A ground-state bootstrap for a spin-½ chain of period two with XZZ, YIY, ZZ and Z terms

Each cell n ∈ ℤ has two spins ½, with Pauli matrices (Xₙ, Yₙ, Zₙ) and (X′ₙ, Y′ₙ, Z′ₙ), and

H = Σₙ [−XₙZ′ₙZₙ₊₁ − 1.5 YₙYₙ₊₁ + 0.75 Z′ₙZₙ₊₁ + 0.25 Zₙ].

Without a trial state, bound ⟨Z′ₙZₙ₊₁⟩ and the energy per cell, e, in every translation-invariant ground state.

Bounds are rounded outwards (lower ones down, upper ones up). Widths and percentages come from the printed bounds.

A ground state is stationary and no local operator A can lower its energy, so ⟨[H, A]⟩ = 0 and ⟨A†[H, A]⟩ ≥ 0. For example,

[H, Xₙ] = 2i(0.25Yₙ + 0.75Z′ₙ₋₁Yₙ + 1.5Yₙ₋₁Zₙ + 1.5ZₙYₙ₊₁ − Xₙ₋₁Z′ₙ₋₁Yₙ),
[H, Zₙ] = 2i(−1.5Yₙ₋₁Xₙ − 1.5XₙYₙ₊₁ + YₙZ′ₙZₙ₊₁),
[H, X′ₙ] = 2i(0.75Y′ₙZₙ₊₁ − XₙY′ₙZₙ₊₁),
[H, Z′ₙ] = 0.

A semidefinite program over locally translation-invariant density matrices on five spins (ordered 1, 1′, 2, …) gives only ⟨Z′ₙZₙ₊₁⟩ ≥ −1. Each line adds one equation, or the real part of one inequality, rescaled and with its strings translated to the origin. It was picked for its gain and brevity, from up to 12 violated ones tried at that step. Its value at the previous optimum and the program's new bound follow.
- A = Z′₁Y₂: ⟨3X₁ + Z′₁X₂ − 4X₁X₂ + 4Z′₁Z₂Z′₂Z₃⟩ = 0 (was 4.00), and now ⟨Z′ₙZₙ₊₁⟩ ≥ −0.870.
- A = Y₁Z′₁X₂: ⟨6Z′₁Z₂ + 3Y₁Y₂ − X₁Z′₁X₂ + Y₁Z′₁Y₂ − 3Z′₁X₂Z′₂X₃ + 6Y₁Z′₁Z₂Y₃ + 4X₁Z′₁X₂Z′₂X₃⟩ = 0 (was −6.90), and now ⟨Z′ₙZₙ₊₁⟩ ≥ −0.820.
- A = X′₁ + iX′₁Y₂ − 2Y′₁Y₂: ⟨7X₁ − 5Z₁ − 5Z′₁X₂ + Z′₁Z₂ − 8X₁X₂ + 4X₁Z′₁X₂ + 24X₁Z′₁Z₂ + 4Z₁Z′₁Z₂ − 16Z′₁X₂Z′₂Z₃ − 8Z′₁Z₂Z′₂Z₃⟩ ≥ 0 (was −7.57), and now ⟨Z′ₙZₙ₊₁⟩ ≥ −0.784.
- A = Y₁Z₂: ⟨6X₁ + 4Z₁Z′₁ + X₁Z₂ + 3Z′₁X₂Z₃ + 6Y₁X₂Y₃ − 4X₁Z′₁X₂Z₃ − 4Y₁Y₂Z′₂Z₃⟩ = 0 (was −2.28), and now ⟨Z′ₙZₙ₊₁⟩ ≥ −0.776.

Starting afresh from ⟨Z′ₙZₙ₊₁⟩ ≤ 1:
- A = Y₁Y′₁: ⟨Z₁ + 6Z′₁Z₂ − 4X₁Z′₁Z₂⟩ ≤ 0 (was 6.00), and now ⟨Z′ₙZₙ₊₁⟩ ≤ 0.535.
- A = 2Y₁X′₁ − iZ₁X′₁: ⟨4Z₁ + 27Z′₁Z₂ − 12Y₁Y₂ − 4X₁Z′₁Z₂⟩ ≤ 0 (was 6.17), and now ⟨Z′ₙZₙ₊₁⟩ ≤ 0.451.
- A = 3Y₁X′₁ − iZ₁X′₁: ⟨3Z₁ + 19Z′₁Z₂ − 4Y₁Y₂ − 6X₁Z′₁Z₂⟩ ≤ 0 (was 1.13), and now ⟨Z′ₙZₙ₊₁⟩ ≤ 0.395.
- A = Y₁Z′₁X₂: ⟨6Z′₁Z₂ + 3Y₁Y₂ − X₁Z′₁X₂ + Y₁Z′₁Y₂ − 3Z′₁X₂Z′₂X₃ + 6Y₁Z′₁Z₂Y₃ + 4X₁Z′₁X₂Z′₂X₃⟩ = 0 (was 3.85), and now ⟨Z′ₙZₙ₊₁⟩ ≤ 0.363.

Starting afresh from e ≤ 1.962:
- A = Y₂ + 3iZ′₁X₂: ⟨12X₁ − 5Z₁ − 3Z′₁ − 15Z′₁Z₂ + 54Y₁Y₂ + 22X₁Z′₁Z₂⟩ ≥ 9 (was −61.77), and now e ≤ 0.204.
- A = X′₁Y₂ + 2iY′₁Y₂: ⟨5Z₁ − 4Z′₁Z₂ − 20X₁Z′₁Z₂ + 16Z′₁X₂Z′₂Z₃⟩ ≤ 0 (was 19.56), and now e ≤ 0.164.
- A = X₂ − Z′₁X₂ + 2iZ′₁Y₂: ⟨4X₁ + 2Z′₁ − 4X₁Z′₁ + 4Z′₁Z₂ + 2X₁Z₂ − 6Y₁Y₂ − 10X₁Z′₁Z₂ + 3Y₁Z′₁Y₂ + 3Z′₁Y₂Y₃⟩ ≤ 2 (was 7.18), and now e ≤ 0.126.

The state may be averaged over complex conjugation and over the Pauli strings that commute with H, which settles many equations. With the remaining ones that fit the window (for single strings A within it), and the inequalities of all A on k adjacent spins, the bounds are as follows. Widths are those of e, relative to the estimate |e| ≈ 1.92956 from the trial state below.

spins | k | equations | ⟨Z′ₙZₙ₊₁⟩ | e | width / |e| | time
3 | 1 | 1 | −0.964 to 0.801 | −2.629 to 0.060 | 139% | 0.07 s
4 | 1 | 2 | −0.960 to 0.801 | −2.629 to 0.054 | 139% | 0.08 s
5 | 3 | 12 | −0.662 to −0.052 | −2.059 to −1.191 | 45% | 0.5 s
6 | 3 | 24 | −0.660 to −0.053 | −2.0590 to −1.191 | 45% | 0.9 s
7 | 3 | 112 | −0.616 to −0.065 | −2.006 to −1.224 | 41% | 16 s

A matrix-product state of bond dimension 32 has ⟨Z′ₙZₙ₊₁⟩ = −0.5217 and proves e ≤ −1.92956. On six spins:

conditions | ⟨Z′ₙZₙ₊₁⟩
equations only | −0.791 to 0.846
equations, k = 1 | −0.791 to 0.559
equations, k = 2 | −0.709 to 0.331
equations, k = 3 | −0.660 to −0.053
e ≤ −1.92956 only | −0.741 to −0.173
equations, k = 3, e ≤ −1.92956 | −0.589 to −0.268

On six spins positivity alone gives e ≥ −2.0591, and commutators raise that to −2.0590, closing about 0.1% of its gap to −1.92956. Without a trial state, the best bounds are −0.616 ≤ ⟨Z′ₙZₙ₊₁⟩ ≤ −0.065 and −2.006 ≤ e ≤ −1.224. They come from the first table's row for seven spins. The programs' certificates are not printed.